Slicing a valley into transverse oscillators

A particle in two dimensions has H = −∇² + V with V = 4x⁴ + x/2 + (4x² + 2)²y² (ħ²/2m = 1). E₀ is its lowest energy. Bound E₀ from below by solving for y at fixed x, and from above by a trial state.

Bounds are rounded outwards (lower ones down, upper ones up). Gaps and percentages come from the rounded numbers as printed.

At fixed x the y oscillator has energy at least 4x² + 2. So E₀ is at least the lowest level of a particle on the line, for which now V = 4x⁴ + 4x² + x/2 + 2. For real W(x), integrating ‖ψ′ + Wψ‖² by parts gives H = A†A + U, with A = d/dx + W and U = V + W′ − W². As A†A ≥ 0, E₀ ≥ inf U, and a number lies under U if the difference can be written with no negative term.

With W = ax, U = 4x⁴ + (4 − a²)x² + x/2 + a + 2, and inf U is largest near a = 2.28. For W = 5x/2,
  W′ = 5/2 and W² = 25x²/4
  U = 4x⁴ − 9x²/4 + x/2 + 9/2
  U − 31/8 = 4x⁴ − 9x²/4 + x/2 + 5/8 = 4(x² − 1/3)² + (5/12)(x + 3/5)² + 11/360 ≥ 0
so E₀ ≥ 31/8 > 3.87.

With W = bx + a, U = 4x⁴ + (4 − b²)x² + (1/2 − 2ab)x − a² + b + 2, and inf U is largest near a = 0.105 and b = 2.39. For W = 7x/3 + 1/12,
  W′ = 7/3 and W² = 49x²/9 + 7x/18 + 1/144
  U = 4x⁴ − 13x²/9 + x/9 + 623/144
  U − 33/8 = 4x⁴ − 13x²/9 + x/9 + 29/144 = 4(x² − 1/5)² + (7/45)(x + 5/14)² + 181/8400 ≥ 0
so E₀ ≥ 33/8 > 4.12.

Upper bound, in the plane. Under ψ², let x and y be independent Gaussians with variances α and β, and means x₀ and 0. The Gaussian has ⟨H⟩ = 1/(4α) + 1/(4β) + 4x₀⁴ + 24x₀²α + 12α² + x₀/2 + β(16x₀⁴ + 96x₀²α + 16x₀² + 48α² + 16α + 4), and α = 1/6, β = 1/6 and x₀ = 0 give E₀ ≤ 3/2 + 3/2 + 1/3 + 4/3 = 14/3 < 4.67.

So 4.12 ≤ E₀ ≤ 4.67, a gap of 12% of the zero-point energy (4.66). Numerically (uncertified) E₀ ≈ 4.542. On the same scale the lower bounds 3.87 and 4.12 miss it by 14% and 9.1%, and the upper by 2.7%. The problem on the line has its level near 4.476, so slicing causes 16% of the best lower bound's miss.